An image state outside a dielectric in a pressing field

The image charge is 0.5, and its plane lies β = 1 behind the wall, so v = 0.125/(z + 1). In atomic units H = −½ d²/dz² + V on the continuum z > 0, with a hard wall at 0 and V = −v + 0.0005z. Enclose E, the lowest level.

Bounds are rounded outwards (lower ones down, upper ones up), and coefficients so as to lower each tangent and raise the parabola. Gaps and percentages come from the printed numbers.

Near 0, v ≈ 0.125 − 0.125z, and far out v ≈ 0.125/z − 0.125/z². Since V ≥ −0.125/z, the Coulomb level with no nodes, n = 1, gives E ≥ −0.125²/(2·1²) = −1/128. V is convex in 1/z, so it lies above its tangent at z = 7.8, 0.00618 − 0.1287/z. Hence E ≥ 0.00618 − 0.1287²/(2·1²) ≥ −0.00211. V is concave in z², so it lies below the parabola −0.01105 + 0.00005166z² that touches at z = 12. Its frequency is ω = √0.00010332, so E ≤ −0.01105 + 1.5ω ≤ 0.0042.

The positive function ψ = z (z + 18)^(3.24) exp(−0.246z) has
  Hψ/ψ = V − 0.030258 + 0.066/z + 0.97704/(z + 18) − 3.6288/(z + 18)².
Interval arithmetic shows that this exceeds 0 everywhere, so by Barta's theorem E does too.
Some values, each from the unrounded v:
z | z·v | V | tangent | parabola | Hψ/ψ
0.3 | 0.0288 | −0.0960 | −0.423 | −0.0110 | 0.136
1 | 0.0625 | −0.0620 | −0.123 | −0.0110 | 0.0151
3 | 0.0938 | −0.0298 | −0.0367 | −0.0106 | 2.89e-4
5 | 0.104 | −0.0183 | −0.0196 | −0.00976 | 2.29e-4
8 | 0.111 | −0.00989 | −0.00991 | −0.00774 | 3.14e-4
10 | 0.114 | −0.00636 | −0.00669 | −0.00588 | 2.44e-4
20 | 0.119 | 0.00405 | −2.55e-4 | 0.00961 | 2.88e-4
30 | 0.121 | 0.0110 | 0.00189 | 0.0354 | 0.00169
50 | 0.123 | 0.0225 | 0.00361 | 0.118 | 0.00719

Temple's E ≥ ⟨H⟩ − variance/(ρ − ⟨H⟩) needs a floor ρ under all but one level. The tangent at z = 16, with n = 2, gives 0.01556 − 0.2388²/(2·2²) ≥ 0.00843. That is used as ρ. The trial φ = z (1 + 0.2z)exp(−0.2z) has Hφ = z (0.06 − 0.004z)exp(−0.2z) + Vφ, so ⟨H⟩ ≈ 0.008571 − 0.013540 + 0.005357 = 0.000388, the first term being kinetic, with variance 2.08e-6. Subtracting 2.08e-6/0.00804 gives E ≥ 0.00012.

Lehmann's and Ritz's bounds from z (1 + αz)exp(−αz), with a geometric sequence of α chosen afresh in each row. The moments (uncertified) are Ritz's, and the variance is that of the mixture with the highest Temple bound. Gaps are relative to the last ⟨v⟩.
functions | first α | ratio | ⟨z⟩ | ⟨v⟩ | variance | lower | upper | gap/⟨v⟩ | seconds, given the α
1 | 0.2 | – | 10.7 | 0.0135 | 2.1e-6 | 0.00012 | 0.00039 | 0.020 | 0.01
2 | 0.2 | 3 | 10.7 | 0.0136 | 6.0e-7 | 0.000316 | 0.000388 | 0.0053 | 0.01
3 | 0.24 | 1.2 | 10.7 | 0.0135 | 1.7e-7 | 0.000355 | 0.000377 | 0.0016 | 0.02
5 | 0.09 | 1.5 | 10.8 | 0.0135 | 9.0e-8 | 0.000364 | 0.000376 | 8.9e-4 | 0.02
8 | 0.2 | 1.2 | 10.8 | 0.0135 | 1.6e-9 | 0.00037479 | 0.00037499 | 1.5e-5 | 0.03
12 | 0.2 | 1.2 | 10.8 | 0.0135 | 8.5e-12 | 0.00037498796 | 0.00037498896 | 7.4e-8 | 0.05

So 0.00037498796 ≤ E ≤ 0.00037498896. Half of the variance comes from z < 1.2 with one function, and from z < 38 with 12. Relative to ⟨v⟩, the earlier lower bounds fall short of the best upper one by 61% (Coulomb), 18% (tangent) and 2.8% (Barta).

Varying the pressing field:
the pressing field | tangent | parabola | lower | upper
0.000175 | −0.00477 | −0.00018 | −0.003391 | −0.003390
0.00035 | −0.0033 | 0.00229 | −0.001290 | −0.001288
0.0005 | −0.00211 | 0.0042 | 0.000374 | 0.000375
0.0007 | −0.00059 | 0.00659 | 0.002456 | 0.002458
0.0014 | 0.00424 | 0.01387 | 0.008976 | 0.008978